Relaxation rate of a birth–death process with stimulated and spontaneous emission

A count n = 0, 1, 2, … rises by one at rate b(n) = 0.1n(n − 1) + 3(n + 1) (pairwise autocatalysis + stimulated and spontaneous emission) and falls by one at rate d(n) = 0.5n(n + 4) + min(n, 4) (recombination with an excess partner + service). Bound the generator's gap Δ, with no cut-off on n.

Bounds are rounded outwards (lower ones down, upper ones up), and the constant B in Hardy's inequality is rounded up. Percentages come from the printed bounds.

For any observable f, the differences f(n+1) − f(n) decay under a tridiagonal matrix whose row n is −d(n), a(n) = b(n) + d(n+1), −b(n+1). Constants drop out, so its lowest level is Δ. A positive trial vector with successive ratios v(n) gives Chen's Barta-type bound Δ ≥ inf κ(n), κ = a(n) − d(n)/v(n−1) − b(n+1)v(n).
With v = 1, κ = 0.8n − 0.5 for n ≥ 4, and runs 0.5, 1.3, 2.1, 2.9, 2.7, 3.5, …. Its least value is at n = 0, so Δ ≥ 1/2.

From π(n+1)/π(n) = b(n)/d(n+1), the equilibrium π runs 0.2778, 0.2381, 0.1786, 0.1217, 0.0767, 0.0469, 0.0276, 0.0156, 0.0084, 0.0044, 0.0022, …, with median 1. Hardy's inequality gives Δ ≥ 1/(4B), where B is the largest product of a tail's probability and the resistance Σ1/(πb) between it and the median. From the unrounded π, the largest on each side are 1/b(0) = 1/3 for n = 0 and 0.305 × 1.31 for n ≥ 3. So Δ ≥ 1/(4 × 0.4) ≥ 0.625.

To force κ ≥ x, take p(n) = b(n+1)v(n) from the pivots p(n) = a(n) − x − b(n)d(n)/p(n−1):
n | b | d | a | p at x = 2.14, rounded down | at 2.15, up
0 | 3 | 0 | 6.5 | 4.36 | 4.35
1 | 6 | 3.5 | 14 | 7.043 | 7.023
2 | 9.2 | 8 | 22.7 | 10.1 | 10.08
3 | 12.6 | 13.5 | 32.6 | 13.61 | 13.58
4 | 16.2 | 20 | 42.7 | 16.75 | 16.7
5 | 20 | 26.5 | 54 | 20.21 | 20.12
6 | 24 | 34 | 66.5 | 23.98 | 23.8
7 | 28.2 | 42.5 | 80.2 | 28.08 | 27.7
8 | 32.6 | 52 | 95.1 | 32.58 | 31.76
9 | 37.2 | 62.5 | 111.2 | 37.69 | 35.85
10 | 42 | 74 | 128.5 | 43.89 | 39.66
11 | 47 | 86.5 | 147 | 52.23 | 42.35
12 | 52.2 | 100 | 166.7 | – | 41.3
13 | 57.6 | 114.5 | 187.6 | – | 25.76
14 | 63.2 | 130 | 209.7 | – | −111.3
As p(11) ≥ b(12), continue with v = 1. Then κ(12 + j) − 2.14 ≥ 0.8j + 6.96 ≥ 0, so Δ ≥ 2.14. The pivot −111.3 shows that a finite block has a level at or below 2.15, so Δ ≤ 2.15.

The same two tests, with x optimized:
pivots kept | tail v | Δ ≥ | Δ ≤ | width over the best upper bound | seconds
3 | 1 | 1.40 | 3.41 | 94% | 0.03
5 | 1 | 1.85 | 2.62 | 36% | 0.03
8 | 1 | 2.097 | 2.242 | 6.8% | 0.03
11 | 1 | 2.1409 | 2.160 | 0.89% | 0.03
14 | 1 | 2.14520 | 2.1470 | 0.084% | 0.03
16 | 1 | 2.14549 | 2.14581 | 0.015% | 0.03
19 | 1 | 2.14554 | 2.14557 | 0.0014% | 0.04

So 2.14554 ≤ Δ ≤ 2.14557, a width of 0.0014% of the upper bound. Hardy reaches 29% of that bound, and v = 1 reaches 23%. The test function n has ⟨b⟩/Var n ≈ 9.35/3.88, about 1.12 times that bound (uncertified).